Ground-state bootstrap of a circuit of four Josephson junctions on three islands

Superconducting islands 1, 2 and 3 and the ground, 0, are joined by the junctions 1–0 (area 0.5), 1–2, 2–0 and 3–0 (area 0.75). A junction of the default area, 1, has capacitance C and Josephson energy 10, in units of e²/2C. A further capacitance C joins each of 1–2 and 2–3. H = 4nᵀc⁻¹n + V, where c is the capacitance matrix in units of C, nⱼ = −i ∂/∂φⱼ counts Cooper pairs, with no cut-off, and
  V = −5 cos φ₁ − 10 cos φ₂ − 7.5 cos φ₃ − 10 cos(φ₁ − φ₂).
Bound the ground energy E₀ on both sides.

Bounds, including derived ones, are rounded outwards (lower ones down, upper ones up). Gaps and growth factors come from the printed numbers.

Here c = [2.5, −2, 0; −2, 4, −1; 0, −1, 1.75], so the charging energy is 3n₁² + 3.5n₁n₂ + 2n₁n₃ + 2.1875n₂² + 2.5n₂n₃ + 3n₃². The ground state is invariant under (φ₁, φ₂, φ₃) → (−φ₁, −φ₂, −φ₃). For an angle θ, write i[H, θ] = 2κm with [θ, m] = i, and V′ = i[m, V]. The stationarity of m sin tθ is the recursion 2κt⟨m cos tθ m⟩ = ⟨V′ sin tθ⟩ − ½κt³⟨cos tθ⟩. For instance, at t = 1:
  θ = φ₁: κ = 3, m = (12n₁ + 7n₂ + 4n₃)/12, V′ = (30 sin φ₁ + 35 sin φ₂ + 15 sin φ₃ + 25 sin(φ₁ − φ₂))/6
    ⟨m cos θ m⟩ = (30 − 18⟨cos φ₁⟩ + 25⟨cos φ₂⟩ − 30⟨cos 2φ₁⟩ − 35⟨cos(φ₁ + φ₂)⟩ − 15⟨cos(φ₁ + φ₃)⟩ + 15⟨cos(φ₁ − φ₃)⟩ + 35⟨cos(φ₁ − φ₂)⟩ − 25⟨cos(2φ₁ − φ₂)⟩)/72
  θ = φ₁ − φ₂: κ = 1.6875, m = (20n₁ − 7n₂ − 4n₃)/27, V′ = (100 sin φ₁ − 70 sin φ₂ − 30 sin φ₃ + 270 sin(φ₁ − φ₂))/27
    ⟨m cos θ m⟩ = (4320 + 1120⟨cos φ₁⟩ + 1600⟨cos φ₂⟩ − 729⟨cos(φ₁ − φ₂)⟩ − 1600⟨cos(2φ₁ − φ₂)⟩ + 480⟨cos(φ₁ − φ₂ + φ₃)⟩ − 480⟨cos(φ₁ − φ₂ − φ₃)⟩ − 1120⟨cos(φ₁ − 2φ₂)⟩ − 4320⟨cos(2φ₁ − 2φ₂)⟩)/2916

For a real periodic F, H is the local energy ε = (H exp F)/exp F plus a positive form in the operators ∂ⱼ − ∂ⱼF. Take
  F = 0.5 cos φ₁ + cos φ₂ + 0.8 cos φ₃ + 1.5 cos(φ₁ − φ₂)
  ∂₁F = −0.5 sin φ₁ − 1.5 sin(φ₁ − φ₂)
  ∂₂F = −sin φ₂ + 1.5 sin(φ₁ − φ₂)
  ∂₃F = −0.8 sin φ₃
  ε = (−13847 − 13300 cos φ₁ − 28000 cos φ₂ − 16320 cos φ₃ + 1200 cos 2φ₁ + 2800 cos(φ₁ + φ₂) + 1280 cos(φ₁ + φ₃) − 1280 cos(φ₁ − φ₃) − 26700 cos(φ₁ − φ₂) + 3500 cos 2φ₂ + 3200 cos(φ₂ + φ₃) − 3200 cos(φ₂ − φ₃) + 3072 cos 2φ₃ + 3000 cos(2φ₁ − φ₂) − 960 cos(φ₁ − φ₂ + φ₃) + 960 cos(φ₁ − φ₂ − φ₃) + 2100 cos(φ₁ − 2φ₂) + 6075 cos(2φ₁ − 2φ₂))/3200
A sum of squares proves ε ≥ −24.2, so E₀ ≥ −24.2.

At level L, an operator O combines products of up to L of V's exponentials, and of up to L − 1 with one nⱼ. Every state has ⟨O†O⟩ ≥ 0, and the ground state is stationary and has ⟨O†[H, O]⟩ ≥ 0 too. The least and greatest ⟨H⟩ that they allow bound E₀, by exactly checked semidefinite duals. The gap is from the lower bound to the best trial energy, relative to the zero-point energy, E₀ − min V ≈ 9.96.

L | operators | lower, from ⟨O†O⟩ alone | lower | upper | gap | seconds
1 | 12 | −23.28 | −23.17 | none | 0.064 | 0.06
2 | 62 | −22.573 | −22.5462 | −20.62 | 9.6×10⁻⁴ | 7

Trial states give E₀ ≤ −20.46 (a product state) and E₀ ≤ −22.5366 (all |nⱼ| ≤ 9). With constraints left out at level 2:

restriction | lower | distance from the best trial energy grows by
⟨O†[H, O]⟩ ≥ 0 only at level 1, stationarity kept | −22.572 | ×3.7
no product of two exponentials | −22.594 | ×6.0
no new operator uses φ₁ | −22.549 | ×1.3
no new operator uses φ₁ − φ₂ | −22.552 | ×1.6
no new operator uses φ₂ | −22.554 | ×1.8

The constraints bound other means too. The last two columns are uncertified.

mean of | certified at level 2, with ⟨H⟩ ≤ the trial energy | an optimum of ⟨O†O⟩ ≥ 0 at level 1 | product state
cos φ₁ | [0.8105, 0.8120] | 0.81 | 0.83
cos(φ₁ − φ₂) | [0.8725, 0.8738] | 0.87 | 0.73
cos φ₂ | [0.8590, 0.8605] | 0.86 | 0.88
cos φ₃ | [0.7798, 0.7866] | 0.79 | 0.77
n₁² | [0.9926, 0.9980] | 0.87 | 0.69
n₁n₂ | [−0.7423, −0.7370] | −0.66 | 0 within 10⁻⁴
n₃² | [0.535, 0.558] | 0.44 | 0.48

O = 0.1 sin φ₁ + 0.8 sin φ₂ − sin φ₃ − 0.4 sin(φ₁ − φ₂) has zero mean, ⟨O[H, O]⟩ ≤ 2.122 and ⟨O²⟩ ≥ 0.409, so E₁ − E₀ ≤ 5.189 (diagonalization gives 4.544). With a flux phase of π on junction 1–2 instead, level 2 and a trial state put E₀ in [−15.302, −15.284], higher by at least 7.23. The harmonic approximation min V + ½Σω, with min V ≈ −32.5 and ω ≈ 5.06, 6.85, 8.94, gives −22.075, which is provably too high.